Certified bond orders and charges of the dication of [6]radialene in the extended Hubbard model

The neutral parent is C₁₂H₁₂, with the SMILES C=C1C(=C)C(=C)C(=C)C(=C)C1=C. Its 12 carbons, numbered in that order, have one π orbital each, and the 12 bonds are 1–2–3–4, 5–6, 7–8, 9–10, 11–12, 2–11, 3–5, 5–7, 7–9 and 9–11. The Hamiltonian is H = −t Σ hᵢⱼ + U Σ nᵢ↑nᵢ↓ + V Σ (nᵢ − 1)(nⱼ − 1), where hᵢⱼ = Σσ (c†ᵢσ cⱼσ + h.c.) hops along a bond. Here t = 1, U = 4 and V = 1.5 on the bonds, so energies are in units of t.

Consider the lowest state of this finite lattice model with 10 π electrons and total spin S = Sᶻ = 0, or the equal mixture if there are several. We bound its expectation values of nine local operators X, such as h₁₂, n₂, n₁↑n₁↓ and S₁·S₂. A bond's order is ⟨hᵢⱼ⟩/2.

Bounds are rounded outwards (lower ones down, upper ones up, after a tiny safety margin that can shift even round values). Ratios and percentages come from the printed numbers.

The Hückel levels are ±2.414, ±1.618 (twice), ±0.618 (twice) and ±0.414, so 10 free electrons close a shell below a gap of 0.204. A Lanczos vector of spin 0 over 627,264 determinants shows that the lowest singlet has ⟨H⟩ ≤ −10.3352, against −9.1161 for the best determinant found, a correlation energy of 1.2191. So that singlet's ⟨X⟩ lies between the least and greatest values over all moments that obey its ceiling on ⟨H⟩, make ⟨A†B⟩ a positive semidefinite matrix, and have ⟨A†Z⟩ = 0 for Z = Σnᵢ − 10 and the total Sᶻ and S⁺. They are also invariant under spin rotations and the 12 permutations of the atoms that preserve H. A and B run over 1, cᵢσ, nᵢ, nᵢ↑nᵢ↓, cᵢ↑cᵢ↓ and the spins Sᵢ and the families below, together with adjoints, spin-rotated images and i ↔ j.

level | added | moments | ⟨H⟩ ≥ | room under the ceiling | room/correlation energy | seconds for all X
1 | nᵢ↓cᵢ↑ on the 12 atoms | 92 | −15.1387 | 4.8035 | 394% | 1.6
2 | c†c and cc on all 66 pairs (the D, Q and G conditions); Sᶻᵢcⱼ↑ + S⁻ᵢcⱼ↓ on the 12 bonds | 677 | −11.1084 | 0.7732 | 63% | 56
3 | nᵢcⱼ↑ on the 12 bonds; c†ⱼ↓cᵢ↑cᵢ↓ on the 12 bonds; Sᶻᵢcₖ↑ + S⁻ᵢcₖ↓ on the 18 pairs i, k two bonds apart | 1114 | −10.8856 | 0.5504 | 45% | 85
4 | stationarity conditions, ⟨[H, A†B]⟩ = 0, true of any eigenstate, for A and B of the form cᵢ↑ or nᵢ↓cᵢ↑ | 1126 | −10.8748 | 0.5396 | 44% | 90

Each end of each interval on ⟨X⟩ has its own verified certificate.

X | free electrons | level 1 | level 2 | level 3 | level 4 | symmetry-averaged trial state
h₁₂ | 1.428 | [0.13, 1.67] | [0.80, 1.50] | [0.858, 1.470] | [0.955, 1.396] | 1.268
h₂₃ | 0.867 | [−0.22, 1.33] | [0.46, 1.07] | [0.555, 1.050] | [0.623, 0.959] | 0.817
h₁₂ − h₂₃ | 0.561 | [−1.19, 1.87] | [−0.20, 0.94] | [−0.145, 0.854] | [0.038, 0.720] | 0.451
n₁ | 0.715 | [0.38, 1.14] | [0.61, 0.93] | [0.642, 0.905] | [0.720, 0.832] | 0.767
n₂ | 0.951 | [0.53, 1.29] | [0.74, 1.05] | [0.762, 1.024] | [0.835, 0.947] | 0.899
n₁↑n₁↓ | 0.128 | [−0.01, 0.35] | [−0.001, 0.102] | [0.001, 0.094] | [0.015, 0.073] | 0.040
n₂↑n₂↓ | 0.226 | [−0.01, 0.51] | [0.04, 0.30] | [0.077, 0.272] | [0.117, 0.237] | 0.164
S₁·S₂ | −0.191 | [−0.63, 0.63] | [−0.39, −0.09] | [−0.362, −0.108] | [−0.329, −0.137] | −0.258
S₂·S₃ | −0.070 | [−0.67, 0.62] | [−0.27, 0.05] | [−0.212, 0.010] | [−0.193, 0.005] | −0.086

Level 2 proves that the interaction lowers ⟨n₁↑n₁↓⟩ and that atom 1 has a positive π charge. Level 4 proves that bond 1–2 has a higher order than 2–3 and that atom 2 has a positive π charge. No level proves that the interaction lowers ⟨S₁·S₂⟩, as in the trial state. Subtracting level 4's intervals of h₁₂ and h₂₃ would give [−0.004, 0.773], 1.14 times as wide as bounding the difference itself. Stationarity narrows the intervals by 11% for S₂·S₃ up to 57% for n₁.

A worse trial state raises the ceiling. At level 3 the interval for h₂₃ then grows like this:

ceiling raised by | room | interval | width/√room
0 | 0.5504 | [0.555, 1.050] | 0.67
0.6 | 1.1504 | [0.411, 1.128] | 0.67
2 | 2.5504 | [0.144, 1.233] | 0.68
8 | 8.5504 | [−0.701, 1.334] | 0.70

From the first row to the third, the width goes as the room to the power 0.51, near the ½ expected if the least energy at fixed ⟨X⟩ is quadratic in ⟨X⟩.